Bounds on the spin states of a linear trimer of face-sharing t₂g ions with 15 electrons

The cluster has nine orbitals and 15 electrons, with model parameters in eV:
- ions A and C: orbitals a, e and e′ at ε = 0, with e and e′ raised by 0.5; U = 5, J = 0.8
- ion B: orbitals a, e and e′ at ε = −2, with e and e′ raised by 0.5; U = 5, J = 0.8
Each atom has Σ εᵢnᵢ + U Σ nᵢ↑nᵢ↓, plus Kanamori's (U − 5J/2)nᵢnⱼ − 2J Sᵢ·Sⱼ + J(c†ᵢ↑c†ᵢ↓cⱼ↓cⱼ↑ + h.c.) for each pair of its orbitals. The hopping −t Σσ (c†ᵢσ cⱼσ + h.c.) has t = 0.8 for A(a)–B(a) and B(a)–C(a); t = −0.2 for A(e)–B(e), A(e′)–B(e′), B(e)–C(e) and B(e′)–C(e′).

E(S) is this finite model's lowest energy with total spin S, measured from 96.5 eV, the rounded minimum without hopping. Which spin is lowest, and how much of the Hilbert space does a proof need?

Bounds are rounded outwards (lower ones down, upper ones up). Unless stated otherwise, differences and percentages come from the printed numbers, and those marked ≤ are rounded up.

Write n(s) for an atom with n electrons and spin s. The atomic multiplets used below are
- A and C: 4(1) at 20.6 and 21.1; 4(0) at 22.2, 22.7, 22.764 and 25.036; 5(1/2) at 35.5 and 36; 6(0) at 53
- B: 4(1) at 13.1; 4(0) at 14.7; 5(1/2) at 25.5 and 26; 6(0) at 41

Sort the states of spin S into classes by the multiplet on each atom, merging classes that differ by a symmetry of the bond pattern. If a state's parts have lengths xₖ, then ⟨H⟩ ≥ Σ fₖxₖ² − 2Σ τₖₗxₖxₗ, where fₖ is class k's atomic energy and τₖₗ, for l < k, is the norm of the hopping between two classes. So this comparison matrix's lowest eigenvalue bounds E(S) from below. H also conserves the parity of the electron count in each of {A(a), B(a), C(a)}, {A(e), B(e), C(e)} and {A(e′), B(e′), C(e′)}, so each parity sector can have its own matrix, and E(S) is at least the least of their bounds. Numerically a lowest state lies in (odd, even, even) for S = 1/2 and (odd, odd, odd) for S = 3/2. There the matrix has 22 classes for S = 1/2 and 10 classes for S = 3/2, of which the table lists the main ones.

class | A B C | f | τ to earlier rows, S = 1/2 | τ to earlier rows, S = 3/2 | x² at the bound, S = 3/2 | true weight
1 | 5(1/2) 5(1/2) 5(1/2) | 35.5 + 26 + 35.5 − 96.5 = 0.5 | – | – | 0.578 | 0.578
2 | 5(1/2) 5(1/2) 5(1/2) | 36 + 25.5 + 35.5 − 96.5 = 0.5 | – | – | 0.048 | 0.048
3 | 5(1/2) 6(0) 4(1) | 35.5 + 41 + 21.1 − 96.5 = 1.1 | 0.980 to 1, 0.200 to 2 | 1.13 to 1, 0.200 to 2 | 0.361 | 0.361
4 | 5(1/2) 6(0) 4(1) | 36 + 41 + 20.6 − 96.5 = 1.1 | no such state | 0.283 to 2 | 0.003 | 0.003
5 | 5(1/2) 5(1/2) 5(1/2) | 1.5 | – | no such state | – | –
6 | 5(1/2) 6(0) 4(0) | 35.5 + 41 + 22.7 − 96.5 = 2.7 | 0.980 to 1, 0.200 to 2 | no such state | – | –
7 | 5(1/2) 6(0) 4(0) | 36 + 41 + 22.2 − 96.5 = 2.7 | 0.283 to 2 | no such state | – | –
8 | 6(0) 5(1/2) 4(1) | 53 + 25.5 + 21.1 − 96.5 = 3.1 | 0.200 to 3 | 0.200 to 3 | 0.003 | 0.003
9 | 6(0) 5(1/2) 4(1) | 53 + 26 + 20.6 − 96.5 = 3.1 | no such state | 0.800 to 4 | 0.0004 | 0.0004
10 | 5(1/2) 6(0) 4(0) | 3.264 | 0.209 to 2, 0.936 to 5 | no such state | – | –
11 | 6(0) 5(1/2) 4(0) | 4.7 | 0.200 to 6 | no such state | – | –
12 | 6(0) 4(1) 5(1/2) | 5.1 | 0.245 to 1, 0.800 to 2, 0.400 to 8, 0.693 to 11 | 0.283 to 1, 0.800 to 2, 0.800 to 8, 0.283 to 9 | 0.006 | 0.006
13 | 5(1/2) 6(0) 4(0) | 5.536 | 0.191 to 2, 1.02 to 5 | no such state | – | –
14 | 6(0) 4(0) 5(1/2) | 6.7 | 0.245 to 1, 0.800 to 2, 0.693 to 8, 0.400 to 11 | no such state | – | –
the rest | … | … | … | … | 0.0003 | 0.0003

With their entries unrounded, the whole matrices' lowest eigenvalues are at least −0.5184 and −0.4233. Next, keep all states below a cut in f. Alone they give an upper bound. Keeping their coupling to the rest, whose own block is replaced by floors from its comparison matrix, gives a lower bound. For S = 3/2 the cuts keep 24, 49, 81 and 83 of 84 states. The last row is a verified diagonalization, and the others took 0.6 s in all.

method | E(1/2) | E(3/2)
classes by charge alone | ≥ −1.470 | ≥ −1.150
classes by multiplet | ≥ −0.527 | ≥ −0.424
classes by multiplet and parity | ≥ −0.522 | ≥ −0.424
cut at 1 eV | [−0.522, −0.135] | [−0.424, −0.158]
cut at 3 eV | [−0.367, −0.312] | [−0.424, −0.388]
cut at 6 eV | [−0.346, −0.340] | [−0.424, −0.422]
cut at 10 eV | [−0.346, −0.345] | [−0.424, −0.423]
all states | [−0.3456, −0.3455] | [−0.4233, −0.4232]

For S = 3/2 the multiplet bound in the sector shown is tight to 10⁻⁶ eV before rounding. The ground state is a quartet, and the doublet is 77.6 to 77.8 meV higher. Given its upper bound, the rows down to the cut at 3 eV already exclude the other spin shown. Comparing the bounds by multiplet and parity with each other would wrongly favour S = 1/2.

With every hopping scaled, the bound by multiplet and parity and a numerical eigenvector give these brackets.

factor | E(1/2) | E(3/2) | width/|E(3/2)|
0.25 | [−0.0188, −0.0130] | [−0.01387, −0.01386] | ≤0.08%
0.5 | [−0.073, −0.050] | [−0.05276, −0.05275] | ≤0.02%
1.5 | [−1.251, −0.924] | [−1.02795, −1.02794] | ≤0.01%
2 | [−2.292, −1.779] | [−1.65615, −1.65614] | ≤0.01%